One biased qubit and one mode with transverse coupling

With Pauli matrices X, Y, Z and an untruncated oscillator a, in units of a's quantum,
H = 0.1X + 1.5Z + a†a + 0.5X(a + a†).
Bound the ground energy E from below, by sums of squares and by constraints on the ground state's moments.

Bounds are rounded outwards (lower ones down, upper ones up). Gaps and percentages come from the printed numbers, unless stated otherwise.

H is real. A Ritz state with up to 6 quanta gives E ≤ −1.56987130, which is S ≈ 0.0665 below the uncoupled level at −1.50333. Dropping the square A†A with A = 0.5X + a leaves −0.25 + 0.1X + 1.5Z, so E ≥ −1.7534, a gap of 2.8 S.

Any other squares A†A may be dropped too, if what remains acts on the qubit alone. Letting A combine a, a† and qubit operators of the same symmetry gives −1.5718, closing 99% of that gap. Further terms in A, the best pair first, with the runners-up in brackets:
Za and Za†: −1.56998, 99.9% closed (in their place, the pair with Xa would reach about −1.57165 and that with iYa −1.57172).

Pruned and rounded, such a certificate is H = R + Σ Qᵢⱼvᵢ†vⱼ, with Q positive semidefinite and given by its lower triangle:
v = (X, iY, Z, a, a†),
Q = [0.795; −0.75, 0.725; −0.048, 0.05, 0.005; 0.317, −0.183, 0.014, 0.951; 0.183, −0.183, −0.014, 0, 0.049].
Expanding reproduces H's terms with oscillators, here up to adjoints:
Xa: 0.317 + 0.183 = 0.5
a†a: 0.951 + 0.049 = 1
iYa: 0.183 − 0.183 = 0
Za: 0.014 − 0.014 = 0
What remains is R = −1.574, so E ≥ −1.574. This short version closes 98% of the first gap.

Allowing every A that is linear in the oscillator is the same as minimizing ⟨H⟩ over moments of degree 2 with all ⟨A†A⟩ ≥ 0, and gives −1.569947. An eigenstate also has ⟨[H, O]⟩ = 0, which that optimum violates. For example, with shares from unrounded bounds:
[H, Xa] = −0.5 − Xa + 3iYa has the mean 8.5e-4. Imposed alone, it closes under 1% of what is left.
[H, iYa] = −0.5Z + 3Xa − iYa − 0.2Za − Za² − Za†a has the mean 8.6e-4. Imposed alone, it closes under 1% of what is left.
[H, Xa²] = −a − 2Xa² + 3iYa² has the mean −6.6e-4. Imposed alone, it closes under 1% of what is left.
A ground state has ⟨O†[H, O]⟩ ≥ 0 as well, since O cannot lower its energy. One case limits the fourth moment:
O = a²: ⟨Xa†²a + 2a†²a²⟩ ≤ 0.

In the table O runs over the products whose commutator fits the degree, and ⟨Oᵢ†[H, Oⱼ]⟩ is a positive matrix.
constraints | moments | lower bound | gap/S | time
degree 2: squares | 13 | −1.569947 | 0.0011 | 7 ms
and [H, O] | 13 | −1.569908 | 5.5e-4 | 7 ms
and O†[H, O] | 13 | −1.569908 | 5.5e-4 | 10 ms
degree 4: squares alone | 32 | −1.569947 | 0.0011 | 10 ms
and O†[H, O] for O = a² | 32 | −1.56987142 | 1.8e-6 | 10 ms
and [H, O] | 32 | −1.56987138 | 1.2e-6 | 10 ms
and O†[H, O] | 32 | −1.56987131* | 1.5e-7 | 20 ms
*Proved, but the solver was too inaccurate to tell whether these constraints give more.
Squares of degree 4 alone gain nothing, as their quartic terms cannot cancel. The solver's residuals are bounded with the ground state's ‖aᵏψ‖ ≤ 0.5ᵏ, which follows from taking those powers for O. Maximizing ⟨H⟩ under the last row's constraints gives E ≤ −1.5698713 with no trial state.

With ⟨H⟩ held below the Ritz bound, the sixth row encloses these moments of the equal mixture of ground states:
moment | first row's optimum (uncertified) | proved
⟨X⟩ | −0.084 | [−0.0841, −0.0840]
⟨Z⟩ | −0.963 | [−0.9629, −0.9628]
⟨Xa⟩ | −0.141 | [−0.1403, −0.1402]
⟨a²⟩ | 0.070 | [0.0701, 0.0702]
⟨a†a⟩ | 0.023 | [0.0230, 0.0231]